Stability against breakup of charges (+4, −1, −1, −2) of masses (10, 5, 5, 1)

Four point charges move in continuous three-dimensional space, with H = Σ pᵢ²/2mᵢ + Σᵢ<ⱼ qᵢqⱼ/rᵢⱼ and ħ = 1. Particles 1 to 4 have charges +4, −1, −1, −2 and masses 10, 5, 5, 1. E is the bottom of the spectrum, at zero total momentum, with identical particles symmetric in space. Labels such as 12 name groups of particles. Is there a bound state, and by how much?

All bounds are rounded outwards (lower ones down, upper ones up). Percentages come from the printed numbers and, except the first trial function's, are rounded down.

By the HVZ theorem the continuum starts at the lowest breakup into two fragments. A trial energy proves binding only against lower bounds on those. A fragment with no attraction counts as 0, and a pair with attraction −g/r and ν = 1/mᵢ + 1/mⱼ has −g²/(2ν). Triples are bounded below by a verified local energy (Barta) or by their pairs. Upper bounds come from Gaussians or from their own breakups. Rounded outwards:
12, 13: g = 4, ν = 0.3, energy [−26.667, −26.666]
14: g = 8, ν = 1.1, energy [−29.091, −29.090]
123: [−46.160, −45.988], at least 72% below its pair 12
124, 134: [−45.232, −45.128], at least 55% below its pair 14

The breakups, up to symmetry, are:
fragments | their charges | energy
123 + 4 | +2, −2 | [−46.160, −45.988]
124 + 3 | +1, −1 | [−45.232, −45.128]
14 + 23 | +2, −2 | [−29.091, −29.090]
12 + 34 | +3, −3 | [−26.667, −26.666]
234 + 1 | −4, +4 | 0
The lowest is 123 + 4. If the lowest breakup has oppositely charged fragments, their 1/r tail binds them. Here every breakup is of that type. So the system is bound whatever a trial function gives.

A first trial function is exp(−Σ aᵢⱼrᵢⱼ²), with a₁₂ = a₁₃ = 40, a₁₄ = 5.1 and the rest zero. Its kinetic energy is (3/2)Σaν ≈ (3/2)(2 × 40 × 0.3 + 5.1 × 1.1) ≈ 44.4. Each ⟨1/r⟩ is √(8/(πΩ)), where Ω is the pair's resistance in a network of conductances aᵢⱼ: Ω₁₂ = Ω₁₃ = 0.02500, Ω₁₄ = 0.1961, Ω₂₃ = 0.05000, Ω₂₄ = Ω₃₄ = 0.2211. The potential energy is −8 × 10.09 − 8 × 3.604 + 7.136 + 4 × 3.394 ≈ −88.8. The total, about −44.4, is 3.8% short of −46.160.

Sums of such Gaussians, symmetrized and with every aᵢⱼ locally optimized as a random search adds terms, under a growing cap on their widths, give in ball arithmetic the upper bounds U. Margins are relative, and rounded down.
Gaussians | U | margin below −46.160 | below −45.988 (no proof) | seconds
1 | −48.1 | 4.20% | 4.59% | 0.01
3 | −53.5 | 15.9% | 16.3% | 0.04
8 | −55.1 | 19.3% | 19.8% | 0.2
20 | −55.544 | 20.3% | 20.7% | 0.7
60 | −55.606 | 20.4% | 20.9% | 1.8
200 | −55.609 | 20.4% | 20.9% | 9.7

U first passes −46.160 with one Gaussian. The system is bound, by at least 9.44. A separate splitting of H into triples gives E ≥ −56.23, so the binding energy is at most 10.3.

In the last trial state (⟨1/r⟩ is rounded so as to raise the energy, and ⟨r⟩ is uncertified):
pairs | qᵢqⱼ | ⟨1/r⟩ | ⟨r⟩ | ⟨r⟩ of the pair alone
12, 13 | −4 | 11.894 | 0.131 | 0.113
14 | −8 | 4.9573 | 0.319 | 0.206
23 | +1 | 7.4546 | 0.183 | –
24, 34 | +2 | 4.0344 | 0.351 | –